From DQ towards DQG, one inequality at a time: the pyrrolyl radical (C₄H₄N) with C2–H2 at 1.6 Å, (7e, 7o)

The model geometry is planar C2v, with these bond lengths in Å: C1–N, C4–N 1.33; C1–C2, C3–C4 1.44; C2–C3 1.36; C1–H1, C4–H4 1.07; C2–H2, C3–H3 1.07. Angles: N–C1–C2 111°, H1–C1–C2 127°, H2–C2–C1 126°. From there C2–H2 is set to 1.6 Å, the pieces moving rigidly. H is the Coulomb Hamiltonian of 7 electrons in the 7 natural orbitals of a ²A″ CASSCF/6-31G solution, with 14 inner orbitals (14 a′) kept full. This finite model is defined by its integrals in double precision, and its lower bounds say nothing about the continuum.

Orbitals (Cs labels; main atomic weights):
1 (a″): π(C–N, C–C); C3 2p 24%, C2 2p 23%, C4 2p 18%
2 (a′): σ(C2–H2); H2 1s 47%, C2 2p 38%
3 (a″): π(C–N, C–C); N 2p 41%, C3 2p 24%, C2 2p 23%
4 (a″): π(C1–C2, C3–C4); C4 2p 42%, C1 2p 42%
5 (a″): π*(C–N); N 2p 41%, C1 2p 29%
6 (a′): σ*(C2–H2); H2 1s 52%, C2 2p 31%
7 (a″): π*(C2–C3, C3–C4); C3 2p 43%, C2 2p 40%

The determinant Φ with occupations |2221000⟩ and unpaired spins up lies at −207.9902 hartree. E is H's lowest doublet eigenvalue, in millihartree (mEh) from there, and −E will be called the correlation energy. Starting from the DQ lower bound, how much does each short violated inequality of type G buy?

Energy bounds are rounded outwards (lower ones down, upper ones up). The gaps and percentages that follow come from the printed numbers.

⟨H⟩ is linear in the one- and two-electron density matrices (the moments), so its minimum under conditions that every state obeys is a lower bound, here certified in interval arithmetic. The minimizing moments are called the optimum. With annihilators a, occupations n = a†a and their total N, ⟨B†B⟩ ≥ 0 for any linear combination B of monomials aa (D), a†a† (Q) or a†a (G). With S_z = S = 1/2, the sum rules are ⟨X(N↑ − 4)⟩ = ⟨X(N↓ − 3)⟩ = ⟨XS₊⟩ = 0 for X = 1 or a†a.

Full CI (404 ²A″ functions) gives a state Ψ with the leading weights |2221000⟩ 0.851, |2021020⟩ 0.034, |2211100⟩ 0.019, |1221100⟩ 0.016, |2201200⟩ 0.013, |1212001⟩ 0.011 and occupations 1.932, 1.915, 1.884, 1.013, 0.093, 0.085, 0.078. Ψ proves E ≤ −108.75 and is numerically exact, so a lower bound's gap to that is its own slack. DQ gives E ≥ −505.0, a gap of 364% of the correlation energy, and DQG gives E ≥ −120.91 (11%, in 0.9 s). Each step below finds a few monomials that expose a violation in the last optimum, imposes the condition on all their combinations (a small block of its matrix), and minimizes again. Progress is given as a share of the way from DQ to DQG. Moments are uncertified, and those of the DQ optimum include the occupations 1.117, 1.258, 1.038, 1.027, 0.967, 0.742, 0.851.

Step 1. The optimum violates G on orbitals 1 [π(C–N, C–C)], 4 [π(C1–C2, C3–C4)] and 6 [σ*(C2–H2)]. Take B₁ = a†₆↑a₁↓ and B₂ = a†₆↑a₄↓.
rounded mean of | Ψ | DQ
B₁†B₁ = n₁↓(1−n₆↑) = n₁↓ − n₁↓n₆↑ | 0.914 | 0.110
B₂†B₂ = n₄↓(1−n₆↑) = n₄↓ − n₄↓n₆↑ | 0.041 | −0.045
B₁†B₂ = (1 − n₆↑)a†₁↓a₄↓ | −0.001 | −0.367
The last column's −0.045 for B₂ is already impossible, and the cross term makes it worse. For B = B₁ + B₂, ⟨B†B⟩ = 0.110 − 0.045 − 2×0.367 = −0.669, against 0.953 in Ψ. Then E ≥ −505.0, with no visible gain.

Step 2. The optimum violates G on orbitals 3 [π(C–N, C–C)], 5 [π*(C–N)] and 7 [π*(C2–C3, C3–C4)]. Take B₁ = a†₃↑a₅↑ and B₂ = a†₃↑a₇↑.
rounded mean of | Ψ | after step 1
B₁†B₁ = (1−n₃↑)n₅↑ = n₅↑ − n₃↑n₅↑ | 0.025 | 0.093
B₂†B₂ = (1−n₃↑)n₇↑ = n₇↑ − n₃↑n₇↑ | 0.032 | 0.084
B₁†B₂ = (1 − n₃↑)a†₅↑a₇↑ | 0.001 | −0.356
In the last column the cross term's size exceeds the Cauchy–Schwarz limit √(0.093×0.084) = 0.088. For B = B₁ + B₂, ⟨B†B⟩ = 0.093 + 0.084 − 2×0.356 = −0.535, against 0.059 in Ψ. Then E ≥ −504.8, up by 0.2, and 0.1% of the way.

Step 3. The optimum violates G on orbitals 1, 3 [π(C–N, C–C)] and 5 [π*(C–N)]. Take B₁ = a†₁↓a₅↓ and B₂ = a†₃↓a₅↓.
rounded mean of | Ψ | after step 2
B₁†B₁ = (1−n₁↓)n₅↓ = n₅↓ − n₁↓n₅↓ | 0.012 | 0.143
B₂†B₂ = (1−n₃↓)n₅↓ = n₅↓ − n₃↓n₅↓ | 0.023 | 0.059
B₁†B₂ = −n₅↓a†₃↓a₁↓ | 0.012 | 0.358
In the last column the cross term's size exceeds the Cauchy–Schwarz limit √(0.143×0.059) = 0.092. For B = B₁ − B₂, ⟨B†B⟩ = 0.143 + 0.059 − 2×0.358 = −0.514, against 0.011 in Ψ. Then E ≥ −504.6, up by 0.2, and 0.1% of the way.

Step 4. The optimum violates G on orbitals 2 [σ(C2–H2)], 4 [π(C1–C2, C3–C4)], 5 [π*(C–N)] and 6 [σ*(C2–H2)]. Take B₁ = a†₄↑a₂↓ and B₂ = a†₅↑a₆↓.
rounded mean of | Ψ | after step 3
B₁†B₁ = n₂↓(1−n₄↑) = n₂↓ − n₂↓n₄↑ | 0.030 | 0.079
B₂†B₂ = (1−n₅↑)n₆↓ = n₆↓ − n₅↑n₆↓ | 0.039 | 0.002
B₁†B₂ = a†₂↓a₄↑a†₅↑a₆↓ = a†₂↓a†₅↑a₆↓a₄↑ | 0.003 | −0.243
In the last column the cross term's size exceeds the Cauchy–Schwarz limit √(0.079×0.002) = 0.013. For B = B₁ + B₂, ⟨B†B⟩ = 0.079 + 0.002 − 2×0.243 = −0.405, against 0.075 in Ψ. Then E ≥ −504.5, up by 0.1, and 0.1% of the way.

Step 5. The optimum violates G on orbitals 1 [π(C–N, C–C)], 2 [σ(C2–H2)] and 3 [π(C–N, C–C)]. Take B₁ = a†₃↑a₂↓ and B₂ = a†₁↑a₂↓.
rounded mean of | Ψ | after step 4
B₁†B₁ = n₂↓(1−n₃↑) = n₂↓ − n₂↓n₃↑ | 0.050 | 0.080
B₂†B₂ = (1−n₁↑)n₂↓ = n₂↓ − n₁↑n₂↓ | 0.021 | −0.004
B₁†B₂ = −n₂↓a†₁↑a₃↑ | −0.003 | −0.224
The last column's −0.004 for B₂ is already impossible, and the cross term makes it worse. For B = B₁ + B₂, ⟨B†B⟩ = 0.080 − 0.004 − 2×0.224 = −0.372, against 0.065 in Ψ. Then E ≥ −504.5, with no visible gain.

Step 6. The optimum violates G on orbitals 2 [σ(C2–H2)] and 4 [π(C1–C2, C3–C4)]. For B = a†₂↑a₄↓, B†B = (1−n₂↑)n₄↓ = n₄↓ − n₂↑n₄↓ has the mean 0.002 in Ψ, but −0.142 in that optimum. Then E ≥ −504.4, up by 0.1, and 0.2% of the way.

Step 7. The optimum violates G on orbitals 1 [π(C–N, C–C)], 2 [σ(C2–H2)] and 4 [π(C1–C2, C3–C4)]. Take B₁ = a†₂↑a₄↓ and B₂ = a†₂↑a₁↓.
rounded mean of | Ψ | after step 6
B₁†B₁ = (1−n₂↑)n₄↓ = n₄↓ − n₂↑n₄↓ | 0.002 | 0.000
B₂†B₂ = n₁↓(1−n₂↑) = n₁↓ − n₁↓n₂↑ | 0.039 | −0.041
B₁†B₂ = (1 − n₂↑)a†₄↓a₁↓ | 0.000 | −0.177
The last column's −0.041 for B₂ is already impossible, and the cross term makes it worse. For B = B₁ + B₂, ⟨B†B⟩ = 0.000 − 0.041 − 2×0.177 = −0.395, against 0.041 in Ψ. Then E ≥ −504.1, up by 0.3, and 0.2% of the way.

Step 8. The optimum violates G on orbitals 1, 3 [π(C–N, C–C)], 4 [π(C1–C2, C3–C4)] and 7 [π*(C2–C3, C3–C4)]. Take B₁ = a†₁↓a₃↓ and B₂ = a†₄↑a₇↑.
rounded mean of | Ψ | after step 7
B₁†B₁ = (1−n₁↓)n₃↓ = n₃↓ − n₁↓n₃↓ | 0.041 | 0.265
B₂†B₂ = (1−n₄↑)n₇↑ = n₇↑ − n₄↑n₇↑ | 0.006 | 0.155
B₁†B₂ = a†₃↓a₁↓a†₄↑a₇↑ = a†₃↓a†₄↑a₇↑a₁↓ | 0.001 | −0.370
In the last column the cross term's size exceeds the Cauchy–Schwarz limit √(0.265×0.155) = 0.203. For B = B₁ + B₂, ⟨B†B⟩ = 0.265 + 0.155 − 2×0.370 = −0.320, against 0.049 in Ψ. Then E ≥ −504.0, up by 0.1, and 0.3% of the way.

Step 9. The optimum violates G on orbitals 1 [π(C–N, C–C)], 5 [π*(C–N)] and 7 [π*(C2–C3, C3–C4)]. Take B₁ = a†₁↓a₇↑ and B₂ = a†₅↓a₇↑.
rounded mean of | Ψ | after step 8
B₁†B₁ = (1−n₁↓)n₇↑ = n₇↑ − n₁↓n₇↑ | 0.022 | 0.121
B₂†B₂ = (1−n₅↓)n₇↑ = n₇↑ − n₅↓n₇↑ | 0.044 | 0.006
B₁†B₂ = −n₇↑a†₅↓a₁↓ | −0.005 | 0.245
In the last column the cross term's size exceeds the Cauchy–Schwarz limit √(0.121×0.006) = 0.027. For B = B₁ − B₂, ⟨B†B⟩ = 0.121 + 0.006 − 2×0.245 = −0.363, against 0.076 in Ψ. Then E ≥ −503.9, up by 0.1, and 0.3% of the way.

Step 10. The optimum violates G on orbitals 2 [σ(C2–H2)], 4 [π(C1–C2, C3–C4)], 5 [π*(C–N)] and 6 [σ*(C2–H2)]. Take B₁ = a†₆↑a₅↓ and B₂ = a†₂↑a₄↓.
rounded mean of | Ψ | after step 9
B₁†B₁ = n₅↓(1−n₆↑) = n₅↓ − n₅↓n₆↑ | 0.032 | 0.055
B₂†B₂ = (1−n₂↑)n₄↓ = n₄↓ − n₂↑n₄↓ | 0.002 | 0.037
B₁†B₂ = a†₅↓a₆↑a†₂↑a₄↓ = a†₂↑a†₅↓a₆↑a₄↓ | 0.000 | −0.214
In the last column the cross term's size exceeds the Cauchy–Schwarz limit √(0.055×0.037) = 0.045. For B = B₁ + B₂, ⟨B†B⟩ = 0.055 + 0.037 − 2×0.214 = −0.336, against 0.034 in Ψ. Then E ≥ −503.9, with no visible gain.

Some later steps, taken in the same way:
step | type | the block's lowest eigenvalue | E ≥ | of the way | gap over −E
15 | G | −0.19 | −502.4 | 0.7% | 362%
20 | G | −0.15 | −499.8 | 1.4% | 360%
30 | G | −0.12 | −492.1 | 3.4% | 353%
40 | G | −0.17 | −484.6 | 5.3% | 346%

At step 10, withdrawing the block of step 1, 2, 3, 4, 5, 6, 7, 8, 9 or 10 would cost 0.6, 0.1, 0.2, 0.1, under 0.1, under 0.1, 0.4, 0.1, 0.1 or under 0.1 mEh. After step 40, the whole matrix still has an eigenvalue of −1.7 in G.